Proving the ground-state spin of a seven-site cluster with 16 bonds as a hopping varies

The seven sites have one orbital each, and the 16 bonds are 1–2–…–7, 1–3, 1–4, 1–5, 1–6, 1–7, 2–7, 3–6, 3–7, 4–6 and 4–7. The Hamiltonian is H = −t Σ hᵢⱼ + Σ εᵢnᵢ + U Σ nᵢ↑nᵢ↓, where hᵢⱼ = Σσ (c†ᵢσ cⱼσ + h.c.) hops along a bond. Here t = −1 and U = 8, so energies are in units of |t|. The site energy εᵢ is 2 on sites 2 and 5, and 0 elsewhere.

Let H(λ) be this Hamiltonian with the hopping on 2–3 multiplied by λ. E(S) is the finite model's lowest energy with six electrons and total spin S. Which spin is lowest at each point of 1.2 ≤ λ ≤ 2.4?

Lower bounds are rounded down, intervals where the spin is proved are rounded inwards, and those that contain a crossing outwards. Percentages come from the printed intervals.

Values on a grid prove nothing in between, but each E is a minimum of functions linear in λ, and so is concave. It therefore lies above the chord through any two lower bounds, between their points, and below the straight line ⟨H(λ)⟩ of any one trial state, whose slope is that state's hopping energy on the scaled bonds per unit λ. The lower bounds below come from verified Cholesky factorizations (the numbers of multiplets are 490 for S = 0 and 588 for S = 1; 0.7 s in all), and the lines from the lowest state at each point, rounded upwards.

λ | E(0) ≥ | line above E(0) | E(1) ≥ | line above E(1) | other spins ≥
1.2 | −2.2928 | −1.7089 − 0.4864λ | −2.1947 | −1.5849 − 0.508λ | −1.9287
1.8 | −2.6639 | −1.2801 − 0.7687λ | −2.6492 | −0.7019 − 1.0817λ | −2.4903
1.845 | −2.6991 | −1.2323 − 0.7949λ | −2.6988 | −0.6207 − 1.1263λ | −2.5412
1.9 | −2.7437 | −1.17 − 0.8282λ | −2.7622 | −0.5304 − 1.1745λ | −2.6048
2.4 | −3.2427 | −0.4229 − 1.1748λ | −3.4219 | 0.0007 − 1.426λ | −3.2439

The lines above E(0) from λ = 1.2 and 1.8 meet at λ ≈ 1.51895, at a height of −2.4477. The nearest rival chord, under E(1), is at −2.4363 there and clears both ends too, so S = 0 on that whole interval. Between λ = 1.9 and 1.845, the chord under E(0) minus the line −0.5304 − 1.1745λ above E(1) goes from 0.01825 to −0.0017475, which gives S = 1 from 1.9 down to 1.850. The points were chosen one at a time, each near the middle of a long stretch that was still open. Using every interval's chords and the lines from its two ends, they decide this much:

point added | proved | share of the range left open
1.2 and 2.4 | S = 0 on (1.2, 1.38); S = 1 on (2.12, 2.4) | 62%
1.8 | S = 0 on (1.2, 1.82); S = 1 on (1.93, 2.4) | 9.2%
1.9 | S = 0 on (1.2, 1.84); S = 1 on (1.852, 2.4) | 1.0%
1.845 | S = 0 on (1.2, 1.8452); S = 1 on (1.8462, 2.4) | 0.083%

The singlet and the triplet cross somewhere in 1.8452 ≤ λ ≤ 1.8462. At λ = 1.845 their lines' slopes are −0.7949 and −1.1263, so raising λ favours the triplet.